Which orbitals give the best lower bound from a few operators: 5 electrons in 4 orbitals of AsF⁺ at 2.15 Å

AsF⁺, with its nuclei 2.15 Å apart along z. We keep 5 electrons in 4 localized ROHF/def2-TZVP orbitals of the doublet, and freeze the other 36. Filled in the mean field: 1 = p(F), 2 = σ(As–F). Half filled: 3 = p(As). Empty: 4 = σ*(As–F).

Let a_p and b_p remove an up and a down electron from orbital p, and E_pq = a_p†a_q + b_p†b_q. Then H = Σ h_pq E_pq + ½ Σ (pq|rs) (E_pq E_rs − δ_qr E_ps) is defined by these rounded integrals, with h_pq = h_qp and (pq|rs) = (qp|rs) = (rs|pq). Any others are set to zero. That can drop small repulsion integrals, apart from their mean field, which we add to h. With that and the rounding, this H is only a model of the active space. Energies are in millihartree.
h11 = −3225, h22 = −3223, h33 = −1721, h44 = −2137, h13 = 135, h24 = 557
(11|11) = 868, (11|22) = 675, (11|33) = 234, (11|44) = 416, (22|22) = 714, (22|33) = 283, (22|44) = 456, (33|33) = 427, (33|44) = 332, (44|44) = 394
(12|12) = 44, (13|13) = 11, (14|14) = 15, (23|23) = 5, (24|24) = 144, (34|34) = 19
(11|13) = −73, (11|24) = −224, (22|13) = −41, (22|24) = −180, (33|13) = 19, (33|24) = 54, (44|13) = −9, (44|24) = −38
(12|14) = −21, (12|34) = 8, (13|24) = 33, (14|23) = 4, (23|34) = 9

E₀ is the lowest energy of this finite-basis H for 5 electrons with total spin 1/2. ⟨H⟩ is linear in the moments γ_pq = ⟨E_pq⟩ and Γ(pq|rs) = ⟨E_pq E_rs⟩ − δ_qr γ_ps, the spin-free one- and two-electron reduced density matrices (RDMs). As H is real, we can take the state to be real, with γ_pq = γ_qp and Γ(pq|rs) = Γ(rs|pq) = Γ(qp|sr). Minimizing ⟨H⟩ over all values of the moments that meet a chosen set of necessary conditions is a semidefinite program, and gives a lower bound (the variational 2-RDM method, or bootstrap).

Our operators are the excitations E_pq, the triplet excitations M_pq = √6 b_p†a_q, the singlet pairs S_pq = b_q a_p + b_p a_q, the triplet pairs T_pq = √6 a_q a_p, the hole pairs S† and T†, and c_p = √2 a_p and c†. The square roots only clear fractions. Averaging a state over all directions of its spin leaves γ and Γ unchanged, so we always do so, for trial states too. Then γ and Γ determine the averages of our operators' products. Normal ordering gives
⟨E_pq†E_rs⟩ = δ_pr γ_qs + Γ(qp|rs)
⟨M_pq†M_rs⟩ = 3δ_pr γ_qs − Γ(qp|rs) − 2Γ(qs|rp)
⟨S_pq†S_rs⟩ = Γ(pr|qs) + Γ(ps|qr)

The N-representability conditions that we impose are:
- Sum rules, two for the number of electrons and one for the total spin: Σ γ_pp = 5, Σ_r Γ(pq|rr) = 4γ_pq and Σ Γ(pq|qp) = −4.
- Box bounds: 0 ≤ γ_pp ≤ 2, 0 ≤ Γ(pp|qq) ≤ 4, and any other γ is within ±1 and Γ within ±2.
- ⟨A†A⟩ ≥ 0 for each single operator A above.
- The square O†O has ⟨O†O⟩ ≥ 0 for every real combination O of the operators in a chosen basis, so that their moment matrix ⟨A†B⟩ is positive semidefinite. It has a block for each type of operator, and the constant 1 counts as type E. Complete blocks give the P (S, T), Q (S†, T†) and G (E, M) conditions.

This H is small enough to diagonalize, so we do that first. To make a trial state, we take the main kets of the exact lowest state, and optimize and round their amplitudes. This trial state, which we don't normalize, gives an upper bound. In its kets, pq creates the singlet pair a_p†b_q† + a_q†b_p†, pp creates a_p†b_p†, and a lone p creates a_p†.
ψ = 100|11 22 3⟩ − 16|11 44 3⟩ + 6|11 24 3⟩ − 5|22 33 1⟩ + 4|11 34 2⟩ + 4|24 33 1⟩ − 2|33 44 1⟩ − |22 44 3⟩
Its energy is U ≈ −9430.929, and its correlation energy, counted from its first ket, is 26. The orbitals hold 1.99, 1.94, 1.01 and 0.06 electrons. By the gap we mean U minus the lower bound, and by a gain or loss a rise or fall of the lower bound. We also solve with complete blocks beforehand, and use that bound and E₀ to judge our progress and decide when to stop.

We start with these operators in the basis:
Complete blocks: S†, T†
The bound is then −9468.5.

A complete block is the same condition in any orbitals, but a few operators are not, and nor are the box bounds. We add up to 11 operators in these orbitals, and then start again in atom-centred orbitals that span the same space. To set that budget, we made a first run in each set of orbitals, not shown here. Each could go past 11 operators while its gap was still large, but had to stop once it had 23 or more. They added 11 and 13 respectively. We took the smallest number, but at least 11. At each step we look for single operators or small groups that would rule out the current minimizer, and shortlist them, mainly by cheap estimates that use ψ. We try each candidate by solving again, and keep the one that raises the bound most per operator. Those that we show or work through are picked afterwards: the winner, and a sample that favours large gains and violations. Choices are made before rounding, and ties or very near ties are broken arbitrarily. Gains, losses and computed bounds follow from the rounded gaps, so a very small gain or loss shows as zero. Moments, matrix entries, weights and other diagnostics are each rounded from unrounded values, so they can disagree in the last digits, or show as zero when small. Numbers are computed in floating point unless they are called proved. Proved bounds are rounded outwards, and the windows between them come from the printed numbers, as do percentages. By the minimizer we mean the optimal moments, taken near their analytic centre if they aren't unique.

In tables, O combines the new operators, and perhaps some already in the basis, so that its square has a negative average at the minimizer.

Steps 1 and 2, showing only what we keep:
step | gap | add | O | ⟨O†O⟩ | in ψ | gain
1 | 37.6 | E11, E24, E33, E42 | E24 + 0.9 E33 − 0.6 E11 + 0.3 E42 | −0.66 | 0.084 | 26.3
2 | 11.25 | E13 | E13 + E24 + 0.3 E42 − 0.1 E11 | −0.078 | 0.037 | 3.43

The dual solution is a certificate: it writes ⟨H⟩ as the bound plus nonnegative terms, such as weighted squares. A term's slack is its value in ψ, so the slacks add up to the gap and show where the bound, or ψ, falls short. In a tight certificate, an operator's square can therefore have a large weight only if the operator nearly annihilates ψ. A certificate's split into squares isn't unique, so squares that we quote in different places can come from different splits. If a square averages to −v at the minimizer, forcing it up to zero should raise the bound by about kv²/2, where k is its stiffness. A new operator often gains more than that, since it allows other squares too. One extra solve gives the stiffness of every square: 1/k = gᵀ(∇²Φ)⁻¹g, where g is the gradient of that average with respect to the independent moments, and Φ = −μ Σ log det is the interior-point solver's barrier, summed over the blocks and scalar inequalities, at the central path's point with μ = gap/200.

Step 3. The gap is 7.82. We try 22 candidates, and show 7.
Terms with most slack, taking at most one from each block: the square of S33† + 0.3 S22† + 0.21 S44† + 0.16 S11† + … with weight 28 has 2.6; the square of E24 + 0.35 E13 + 0.33 E33 − 0.21 E11 + … with weight 170 has 1.0; the square of E34 with weight 27 has 0.7.
add | lowest eigenvector of the enlarged matrix | eigenvalue −v | eigenvector's square in ψ | k | kv²/2 | gain
E32, E34, E43 | E34 + 0.3 E43 + 0.2 E32 | −0.11 | 0.10 | 370 | 2.2 | 1.98
M13, M22 | 0.8 M22 + 0.6 M13 | −0.027 | 0.018 | 1300 | 0.47 | 0.58
M14, M34 | 0.9 M14 − 0.4 M34 | −0.045 | 0.0074 | 160 | 0.16 | 0.23
M14, M34, M43 | 0.7 M34 − 0.6 M14 − 0.2 M43 | −0.17 | 0.19 | 32 | 0.46 | 0.73
M23, M34, M43 | 0.8 M34 + 0.5 M23 − 0.3 M43 | −0.10 | 0.28 | 80 | 0.40 | 0.41
S23, S34 | S34 + 0.2 S23 | −0.042 | 0.050 | 970 | 0.86 | 0.57
S33, S44 | 0.7 S33 + 0.7 S44 | −0.52 | 0.060 | 25 | 3.4 | 2.32
We keep S33 and S44. Since S44 takes an electron from the nearly empty σ*(As–F), it nearly annihilates ψ, and its square averages to only 0.10 there. The new certificate has S44 in the square of S33 + 0.5 S44, with weight 8.0, and its cross terms with S44 supply 16 of the coefficient 19 of Γ(34|34) in ⟨H⟩.

Step 4. The gap is 5.50. We try 22 candidates, and show 11.
(a) The minimizer has Γ(24|24) = −0.335 (−0.307 in ψ; coefficient 144 in ⟨H⟩, counting every term with this moment), Γ(44|44) = 0.040 (0.050 in ψ) and Γ(22|22) = 1.93. For O = S44 + 0.2 S22,
⟨O†O⟩ = 2Γ(44|44) + 0.08Γ(22|22) + 0.8Γ(24|24) = 0.080 + 0.154 − 0.268 = −0.034, against 0.010 in ψ.
Adding S22 would give the enlarged matrix the lowest eigenvalue −0.054, whose eigenvector's square has stiffness 710, which suggests a gain of 1.0. It gains 0.56.
(b) The minimizer has Γ(11|44) = 0.134 (0.113 in ψ) and Γ(13|24) = −0.12 (−0.08 in ψ; coefficient 66 in ⟨H⟩). For A = M14 and B = M32,
⟨A†A⟩ = 3γ44 − 2Γ(11|44) − Γ(14|41) = 0.010
⟨A†B⟩ = −2Γ(13|24) − Γ(14|23) = 0.223, ⟨B†B⟩ = 3γ22 − 2Γ(22|33) − Γ(23|32) = 2.87
So O = A − 0.08B has ⟨O†O⟩ = −0.0073, against 0.0066 in ψ.
Adding M14 and M32 would give eigenvalue −0.0070 and stiffness 890, so we expect 0.02. They gain 0.04.
Gains from other candidates: the constant → 0.61; E14 and E34 → 0.22; E31 → 1.26; M13 and M22 → 0.06; M13, M33 and M44 → 0.17; M13 and M44 → 0.14; M14 and M34 → 0.12; M24, M33 and M42 → 0.66; S24 → 0.52.
We keep E31, which moves an electron from p(F) to p(As). The new certificate has E31 in the square of E24 + 0.27 E33 + 0.21 E13 + 0.07 E31 + …, with weight 190, and its cross terms with E31 supply 25 of the coefficient 66 of Γ(13|24) in ⟨H⟩.

Step 5. The gap is 4.24. We try 18 candidates, and show 10.
Terms with most slack: the square of S23† + 0.34 S12† + 0.32 S34† + 0.13 S14† with weight 26 has 1.7; the square of E34 with weight 35 has 0.9.
add | eigenvector | −v | in ψ | k | kv²/2 | gain
1 | 0.6 E24 − 0.3 E11 − 0.2 E33 + 0.7 + … | −0.0020 | 0.0016 | 61000 | 0.12 | 0.24
E14, E34 | 0.7 E34 + 0.7 E14 | −0.020 | 0.017 | 330 | 0.07 | 0.05
E22 | 0.8 E24 + 0.5 E13 + 0.2 E33 − 0.1 E22 + … | −0.0016 | 0.0015 | 84000 | 0.11 | 0.22
E32, E34 | E34 + 0.2 E32 | −0.036 | 0.044 | 1000 | 0.65 | 0.73
E44 | 0.8 E24 + 0.5 E13 + 0.2 E44 + 0.2 E42 + … | −0.0052 | 0.0043 | 6500 | 0.09 | 0.45
M13, M24, M44 | 0.8 M13 − 0.6 M44 + 0.3 M24 | −0.029 | 0.012 | 90 | 0.04 | 0.03
M14, M32 | M14 − 0.06 M32 | −0.0015 | 0.0027 | 1300 | <0.01 | 0.00
M24, M33, M42 | M24 − 0.2 M42 − 0.1 M33 | −0.042 | 0.028 | 470 | 0.41 | 0.55
S22 | 0.8 S44 + 0.5 S33 + 0.1 S22 | −0.040 | 0.0090 | 350 | 0.28 | 0.24
S24 | 0.6 S24 + 0.6 S33 + 0.5 S44 | −0.012 | 0.020 | 1800 | 0.13 | 0.14
We keep E44, which counts the electrons in σ*(As–F). The new certificate has E44 in the square of E24 + 0.38 E33 − 0.24 E11 + 0.11 E44 + …, with weight 208.

Step 6. The gap is 3.79. We try 16 candidates, and show 9.
(a) The minimizer has Γ(23|34) = −0.26 (−0.09 in ψ; coefficient 18 in ⟨H⟩), Γ(34|43) = −0.069 (−0.03 in ψ; coefficient 19 in ⟨H⟩), γ22 = 1.94, γ24 = 0.06, γ44 = 0.069 and Γ(23|32) = −0.93. For O = E34 + 0.2 E32,
⟨O†O⟩ = [γ44 + Γ(34|43)] + 0.04[γ22 + Γ(23|32)] + 0.4[γ24 + Γ(23|34)] = 0.000 + 0.040 − 0.080 = −0.040, against 0.050 in ψ.
Adding E32 and E34 would give eigenvalue −0.039 and stiffness 970, so we expect 0.74. They gain 0.79, though neither helps alone.
(b) The minimizer has Γ(14|43) = −0.022 (0.002 in ψ; coefficient 0 in ⟨H⟩), γ33 = 1.003, Γ(11|33) = 1.989, Γ(13|31) = −0.995, Γ(13|44) = −0.012 and Γ(44|44) = 0.054. For O = M13 − 0.8 M44,
⟨O†O⟩ = [3γ33 − 2Γ(11|33) − Γ(13|31)] + 0.64[3γ44 − 3Γ(44|44)] + 1.6[Γ(13|44) + 2Γ(14|43)] = 0.026 + 0.029 − 0.090 = −0.035, against 0.027 in ψ.
Adding M13 and M44 would give eigenvalue −0.020 and stiffness 93, so we expect 0.02. They gain 0.01. The new minimizer satisfies this square mainly by moving Γ(14|43) from −0.0215 to −0.0121.
(c) The minimizer has Γ(13|22) = 0.106 (0.093 in ψ; coefficient −82 in ⟨H⟩) and Γ(12|23) = −0.040 (−0.044 in ψ; coefficient 0 in ⟨H⟩). For A = M13 and B = M22,
⟨A†A⟩ = 3γ33 − 2Γ(11|33) − Γ(13|31) = 0.0248
⟨A†B⟩ = −2Γ(12|23) − Γ(13|22) = −0.0271, ⟨B†B⟩ = 3γ22 − 3Γ(22|22) = 0.0277
So O = A + 0.9B has ⟨O†O⟩ = −0.0015, against 0.030 in ψ.
Adding M13 and M22 would give eigenvalue −0.00087 and stiffness 1400, so we expect less than 0.01. They gain 0.00.
Gains from other candidates: the constant → 0.06; E14 and E34 → 0.05; E22 → 0.06; M14 and M34 → 0.01; S14 and S34 → 0.02; S22 → 0.16.
We keep E32 and E34.

With 11 operators added, the bound is −9433.93 and the gap is 3.00.

The sum-of-squares certificate for the conditions that we chose, rounded to rational numbers and verified in exact arithmetic, proves E₀ ≥ −9433.93. These are some of its main squares:
weight | operator | slack
210 | E24 + 0.4 E33 − 0.25 E11 + 0.23 E13 + … | 0.10
186 | T12† − 0.25 T14† + 0.06 T23† + … | 0.005
117 | S22† − 0.56 S24† + 0.15 S44† + … | 0.04
To see why E33 and E11 go together, note that E33|11 22 3⟩ = 0.5 E11|11 22 3⟩. So this ket of ψ is annihilated by E33 − 0.5 E11. Its square averages to 0.013 in ψ, against 1.0 for E33 alone.
Since T12† puts an electron into the nearly full p(F), it nearly annihilates ψ, and its square averages to only 0.0058 there.
Note that S22†|11 44 3⟩ = S44†|11 22 3⟩. These kets have amplitudes −16 and 100 in ψ, so they cancel in S22† + 0.16 S44†. Its square averages to 0.0030 in ψ, against 0.10 for S22† alone.

With the trial state, we have proved −9433.93 ≤ E₀ ≤ −9430.92, a window of 3.01, or 12% of ψ's correlation energy. Our earlier diagonalization gave E₀ ≈ −9431.04, so the lower bound is off by 2.89 and the upper by 0.12.

Now take atom-centred orbitals. In terms of the first set of orbitals χ, they are:
1 = px(F) ≈ 0.99χ1 − 0.12χ3
2 = p(As→F) ≈ 0.49χ2 + 0.87χ4
3 = sp(F→As) ≈ 0.87χ2 − 0.49χ4
4 = px(As) ≈ 0.12χ1 + 0.99χ3
The integrals are rounded afresh, so E₀ may change a little:
h11 = −3237, h22 = −1921, h33 = −3438, h44 = −1711, h14 = −46, h23 = −172
(11|11) = 884, (11|22) = 286, (11|33) = 810, (11|44) = 223, (22|22) = 416, (22|33) = 324, (22|44) = 368, (33|33) = 955, (33|44) = 243, (44|44) = 431
(12|12) = 3, (13|13) = 55, (23|23) = 12, (24|24) = 24
(11|14) = 3, (11|23) = −7, (22|14) = 2, (22|23) = 22, (33|14) = 6, (44|14) = −4, (44|23) = 8
(12|24) = 4, (13|24) = 5, (14|23) = 2

As before, we first diagonalize H, solve with complete blocks, and make a trial state:
ψ = 100|11 33 4⟩ + 78|11 23 4⟩ + 22|11 22 4⟩ − 22|33 44 1⟩ − 7|23 44 1⟩ + 6|11 24 3⟩ − 2|22 33 4⟩ − |22 44 1⟩
Its energy is U ≈ −9433.157, and its correlation energy, counted from the determinant of its most occupied natural orbitals, is 28. The orbitals hold 1.97, 0.55, 1.45 and 1.03 electrons.

With the same starting basis, the bound is −9471.2.

Step 1. The gap is 38.0. We try 22 candidates, and show 7.
Slack in each block or other part of the certificate, leaving out any that rounds to zero: single operators 0.3, S† 16.6, T† 21.1.
Terms with most slack: the square of T24† + T34† − 0.15 T12† − 0.11 T13† with weight 42 has 21; the square of S24† + 0.76 S34† + 0.17 S12† + 0.17 S13† with weight 54 has 8.
The off-diagonal moments that lower the minimizer's energy most, relative to ψ, are γ23 = 0.87 (0.83 in ψ; coefficient −344 in ⟨H⟩), Γ(24|24) = −0.22 (0.00 in ψ; coefficient 24 in ⟨H⟩), Γ(13|42) = −0.17 (0.00 in ψ; coefficient 10 in ⟨H⟩) and Γ(22|23) = 0.11 (0.15 in ψ; coefficient 44 in ⟨H⟩).
add | eigenvector | −v | in ψ | k | kv²/2 | gain
E21, E42, E43 | 0.7 E42 − 0.7 E43 − 0.2 E21 | −0.24 | 0.14 | 46 | 1.3 | 0.9
E32, E33 | 0.8 E32 − 0.6 E33 | −0.15 | 0.11 | 410 | 4.6 | 3.8
E32, E33, E44 | 0.7 E33 − 0.5 E32 − 0.5 E44 | −0.34 | 0.032 | 170 | 10 | 10.9
M22, M23 | 0.8 M22 − 0.6 M23 | −1.1 | 0.03 | 21 | 13 | 7.5
S23, S33 | 0.7 S23 − 0.7 S33 | −0.50 | 0.060 | 87 | 11 | 10.6
S23, S33, S44 | 0.7 S23 − 0.7 S33 − 0.3 S44 | −0.57 | 0.053 | 96 | 16 | 13.1
S24, S34 | 0.9 S24 − 0.5 S34 | −0.26 | 0.026 | 58 | 2.0 | 1.0
We keep S23 and S33. The operator S33 − 1.7 S23 takes an electron from the antibonding combination of sp(F→As) and p(As→F), φ3 − 1.7φ2 (where φ_p is orbital p), which holds only 0.06 electrons. So its square averages to only 0.16 in ψ, against 1.9 for S33 alone. The new certificate has S33 in the square of S23 − 0.89 S33, with weight 22.

Step 2. The gap is 27.39. We try 22 candidates, and show 12.
(a) The minimizer has Γ(24|43) = −0.26 (−0.45 in ψ; coefficient 0 in ⟨H⟩), Γ(34|43) = −0.99 (−0.68 in ψ; coefficient 0 in ⟨H⟩), Γ(24|42) = −0.49 (−0.34 in ψ; coefficient 24 in ⟨H⟩), γ22 = 0.65, γ23 = 0.84 and γ33 = 1.39. For O = E42 − 0.8 E43,
⟨O†O⟩ = [γ22 + Γ(24|42)] + 0.64[γ33 + Γ(34|43)] − 1.6[γ23 + Γ(24|43)] = 0.16 + 0.26 − 0.93 = −0.51, against 0.10 in ψ.
Adding E42 and E43 would give eigenvalue −0.32 and stiffness 140, so we expect 7.2. They gain 4.65.
(b) The minimizer has Γ(12|43) = −0.32 (0.00 in ψ; coefficient 0 in ⟨H⟩), γ44 = 1.14 and Γ(12|21) = −0.61. For O = E12 + 0.8 E34,
⟨O†O⟩ = [γ22 + Γ(12|21)] + 0.64[γ44 + Γ(34|43)] + 1.6Γ(12|43) = 0.04 + 0.10 − 0.51 = −0.37, against 0.22 in ψ.
Adding E12 and E34 would give eigenvalue −0.24 and stiffness 99, so we expect 2.9. They gain 1.36.
(c) The minimizer has Γ(22|22) = 0.30 (0.04 in ψ), Γ(22|23) = 0.05 (0.15 in ψ; coefficient 44 in ⟨H⟩), Γ(22|33) = 0.68 and Γ(23|32) = 0.58. For O = M22 − 0.8 M23,
⟨O†O⟩ = [3γ22 − 3Γ(22|22)] + 0.64[3γ33 − 2Γ(22|33) − Γ(23|32)] − 1.6[3γ23 − 3Γ(22|23)] = 1.05 + 1.43 − 3.79 = −1.31, against 0.05 in ψ.
Adding M22 and M23 would give eigenvalue −0.79 and stiffness 12, so we expect 3.7. They gain 5.92.
Gains from other candidates: E12 and E24 → 1.01; E13 and E42 → 0.61; M12 and M34 → 0.69; M14 and M44 → 0.57; M22, M23 and M44 → 6.20; M23 and M33 → 3.58; S14 → 1.77; S14 and S44 → 3.13; S44 → 2.51.
We keep M22 and M23. The operator M23 − 1.7 M22 takes an electron from the antibonding combination of sp(F→As) and p(As→F), φ3 − 1.7φ2, which holds only 0.06 electrons. So its square averages to only 0.26 in ψ, against 2.8 for M23 alone. The new certificate has M23 in the square of M22 − 0.78 M23, with weight 5.8, and its cross terms with M23 supply 27 of the coefficient 44 of Γ(22|23) in ⟨H⟩.

Step 3. The gap is 21.47. We try 22 candidates, and show 12.
(a) The minimizer has Γ(24|34) = 0.16 (0.00 in ψ; coefficient 0 in ⟨H⟩) and Γ(12|43) = −0.29 (0.00 in ψ; coefficient 0 in ⟨H⟩). For A = S23, B = S44, C = S33 and D = S14,
⟨A†A⟩ = Γ(22|33) + Γ(23|32) = 1.11
⟨A†B⟩ = 2Γ(24|34) = 0.31, ⟨B†B⟩ = 2Γ(44|44) = 0.15
⟨A†C⟩ = 2Γ(23|33) = 1.39, ⟨B†C⟩ = 2Γ(34|34) = −0.06, ⟨C†C⟩ = 2Γ(33|33) = 1.72
⟨A†D⟩ = Γ(12|43) + Γ(13|42) = −0.57, ⟨B†D⟩ = 2Γ(14|44) = 0.39, ⟨C†D⟩ = 2Γ(13|43) = 0.11, ⟨D†D⟩ = Γ(11|44) + Γ(14|41) = 1.18
So O = A − 0.9B − 0.7C + 0.6D has ⟨O†O⟩ = −1.3, against 0.15 in ψ.
Adding S14 and S44 would give eigenvalue −0.48 and stiffness 110, so we expect 13. They gain 3.28, and separately they gain 1.69 and 2.99.
(b) The minimizer has Γ(22|33) = 0.80 (0.51 in ψ), γ33 = 1.422, Γ(23|32) = 0.32, Γ(23|33) = 0.693 and Γ(33|33) = 0.862. For O = M33 + 0.9 M23,
⟨O†O⟩ = [3γ33 − 3Γ(33|33)] + 0.81[3γ33 − 2Γ(22|33) − Γ(23|32)] − 5.4Γ(23|33) = 1.680 + 1.900 − 3.742 = −0.162, against 0.12 in ψ.
Adding M33 would give eigenvalue −0.12 and stiffness 840, so we expect 6.0. It gains 3.56.
Gains from other candidates: E12 and E34 → 0.64; E22, E32 and E33 → 2.49; E32, E33 and E44 → 3.44; M12, M13 and M24 → 0.75; M32 → 3.07; M44 → 0.28; S14 and S22 → 2.59; S14, S22 and S44 → 4.13; S22 → 0.82; S44 → 2.99.
We keep M33, which flips the spin in sp(F→As). The operator M33 + 0.6 M23 puts an electron into the bonding combination of sp(F→As) and p(As→F), φ3 + 0.6φ2, which already holds 1.94 electrons. So its square averages to only 0.080 in ψ, against 1.5 for M33 alone. The new certificate has M33 in the square of M23 + 0.93 M33 − 0.38 M22, with weight 22.

Step 4. The gap is 17.91. We try 22 candidates, and show 8.
(a) The minimizer has Γ(12|42) = 0.21 (0.00 in ψ; coefficient 8 in ⟨H⟩), Γ(11|22) = 1.224 (1.10 in ψ), γ22 = 0.640, γ44 = 1.10, Γ(12|21) = −0.53, Γ(22|44) = 0.57 and Γ(24|42) = −0.44. For O = M12 + 0.2 M24,
⟨O†O⟩ = [3γ22 − 2Γ(11|22) − Γ(12|21)] + 0.04[3γ44 − 2Γ(22|44) − Γ(24|42)] − 1.2Γ(12|42) = 0.002 + 0.104 − 0.252 = −0.146, against 0.10 in ψ.
Adding M12 and M24 would give eigenvalue −0.15 and stiffness 53, so we expect 0.60. They gain 0.50, though neither helps alone.
(b) The minimizer has Γ(24|34) = 0.129 (0.00 in ψ; coefficient 0 in ⟨H⟩), Γ(23|32) = 0.41 (0.50 in ψ; coefficient 12 in ⟨H⟩), Γ(22|33) = 0.63, Γ(23|33) = 0.683, Γ(33|33) = 0.90, Γ(34|34) = −0.03 and Γ(44|44) = 0.23. For O = S23 − 0.7 S33 − 0.5 S44,
⟨O†O⟩ = [Γ(22|33) + Γ(23|32)] + 0.98Γ(33|33) + 0.5Γ(44|44) − 2.8Γ(23|33) − 2Γ(24|34) + 1.4Γ(34|34) = 1.040 + 0.882 + 0.115 − 1.912 − 0.258 − 0.042 = −0.175, against 0.044 in ψ.
Adding S44 would give eigenvalue −0.11 and stiffness 150, so we expect 0.91. It gains 1.34.
Gains from other candidates: E21, E42 and E43 → 0.50; E24, E42 and E43 → 0.40; M12, M21 and M24 → 0.55; S14, S22 and S44 → 2.19; S14 and S44 → 1.93; S22 and S44 → 1.85.
We keep S44, which takes a singlet pair from px(As). The new certificate has S44 in the square of S23 − 0.76 S33 − 0.29 S44, with weight 15.

Step 5. The gap is 16.57. We try 17 candidates, and show 6.
Off the diagonal, the energy is lowered most by γ14 = 0.31 (0.15 in ψ; coefficient −92 in ⟨H⟩), Γ(24|42) = −0.44 (−0.34 in ψ; coefficient 24 in ⟨H⟩) and Γ(24|24) = −0.09 (0.00 in ψ; coefficient 24 in ⟨H⟩).
Gains from some candidates: E24, E42 and E43 → 0.55; E31, E42 and E43 → 0.73; M11 → 0.15; M12 and M34 → 0.37; S14 → 0.59; S14 and S22 → 0.85.
A larger group can help where its members can't. So when progress is slow, we may also add many of a block's operators at once, and repeatedly drop those that the certificate needs least. Of the groups along the way that are small enough for one step (never over 14) and keep over 15% of the gain that the pruning starts with, we take the one that gains most per operator. Blocks that are hardly violated or lack fewer than four operators are left out. A dash means that the operators added gain too little to be worth pruning, or that pruning left no such group.
block | lowest eigenvalue if complete | missing operators | gain from all | group left by pruning | its gain | per operator
E | −0.16 | 17 | 14.04 | 1, E11, E32, E33 | 7.49 | 1.87
M | −0.32 | 13 | 1.10 | – | – | –
S | −0.42 | 7 | 1.03 | – | – | –
We keep the constant, E11, E32 and E33.

Step 6. The gap is 9.08. We try 13 candidates, and show 9.
Slack by part: single operators 0.1, E 1.4, M 0.4, S 0.4, S† 3.4, T† 3.4.
Terms with most slack: the square of T34† + 0.65 T13† + 0.56 T24† − 0.12 T12† with weight 20 has 2.5; the square of S24† + 0.77 S12† + 0.63 S34† + 0.21 S13† with weight 17 has 2.4; the square of E33 + 0.89 E11 − 0.82 E32 − 2.5 with weight 83 has 1.4.
Off the diagonal, the energy is lowered most by γ14 = 0.21 (0.15 in ψ; coefficient −92 in ⟨H⟩), Γ(24|42) = −0.56 (−0.34 in ψ; coefficient 24 in ⟨H⟩), Γ(24|24) = −0.06 (0.00 in ψ; coefficient 24 in ⟨H⟩) and Γ(14|44) = 0.21 (0.15 in ψ; coefficient −8 in ⟨H⟩).
add | eigenvector | −v | in ψ | k | kv²/2 | gain
E14 | 0.7 E14 − 0.4 E33 + 0.2 E32 + 0.5 + … | −0.012 | 0.0068 | 3500 | 0.25 | 1.14
E23 | 0.4 E33 − 0.3 E32 + 0.05 E23 − 0.9 + … | −0.0013 | 0.00032 | 5000000 | 4.2 | 1.29
E41 | 0.3 E11 + 0.3 E33 + 0.03 E41 − 0.9 + … | −0.00026 | 0.0010 | 12000000 | 0.41 | 0.30
E44 | 0.3 E11 + 0.2 E33 + 0.2 E44 − 0.9 + … | −0.0011 | 0.00065 | 800000 | 0.48 | 0.84
M14 | 0.8 M33 + 0.6 M22 + 0.1 M14 + 0.1 M23 | −0.0016 | 0.011 | 1400 | <0.01 | 0.01
M32 | 0.9 M32 − 0.4 M33 − 0.2 M22 + 0.1 M23 | −0.038 | 0.0071 | 670 | 0.48 | 0.64
S11 | 0.7 S23 − 0.6 S33 − 0.4 S44 − 0.007 S11 | −0.00021 | 0.025 | 6500 | <0.01 | 0.01
S14 | 0.7 S44 − 0.6 S23 + 0.4 S33 − 0.3 S14 | −0.067 | 0.023 | 130 | 0.29 | 0.47
S22 | 0.9 S22 + 0.4 S44 − 0.3 S23 + 0.03 S33 | −0.094 | 0.019 | 160 | 0.71 | 0.96
We keep E23, which moves an electron from sp(F→As) to p(As→F). The new certificate has E23 in the square of E33 + 0.72 E11 + 0.15 E23 − 2.45 + …, with weight 146, and its cross terms with E23 supply −104 of the coefficient −344 of γ23 in ⟨H⟩.

With 11 operators added, the bound is −9440.95 and the gap is 7.79.

The sum-of-squares certificate for the conditions that we chose, rounded to rational numbers and verified in exact arithmetic, proves E₀ ≥ −9440.95. These are some of its main squares:
weight | operator | slack
146 | E33 + 0.72 E11 − 0.62 E32 − 2.45 + … | 0.3
26 | S23† + 0.79 S22† + 0.22 S44† + 0.11 S14† | 0.6
26 | M33 + 0.6 M22 + 0.29 M23 | 0.4

With the trial state, we have proved −9440.95 ≤ E₀ ≤ −9433.15, a window of 7.80, or 28% of ψ's correlation energy. Our earlier diagonalization gave E₀ ≈ −9433.24, so the lower bound is off by 7.71 and the upper by 0.09.

Each set of orbitals has its own trial state, and complete blocks would leave them gaps of 1.378 and 1.337. So to compare them, we give how far each gap is above that:
operators added, at most | localized orbitals | atom-centred orbitals
0 | 36.2 | 36.7
2 | 36.2 | 26.05
4 | 9.87 | 20.13
7 | 4.12 | 15.23
9 | 2.41 | 15.23
11 | 1.62 | 6.45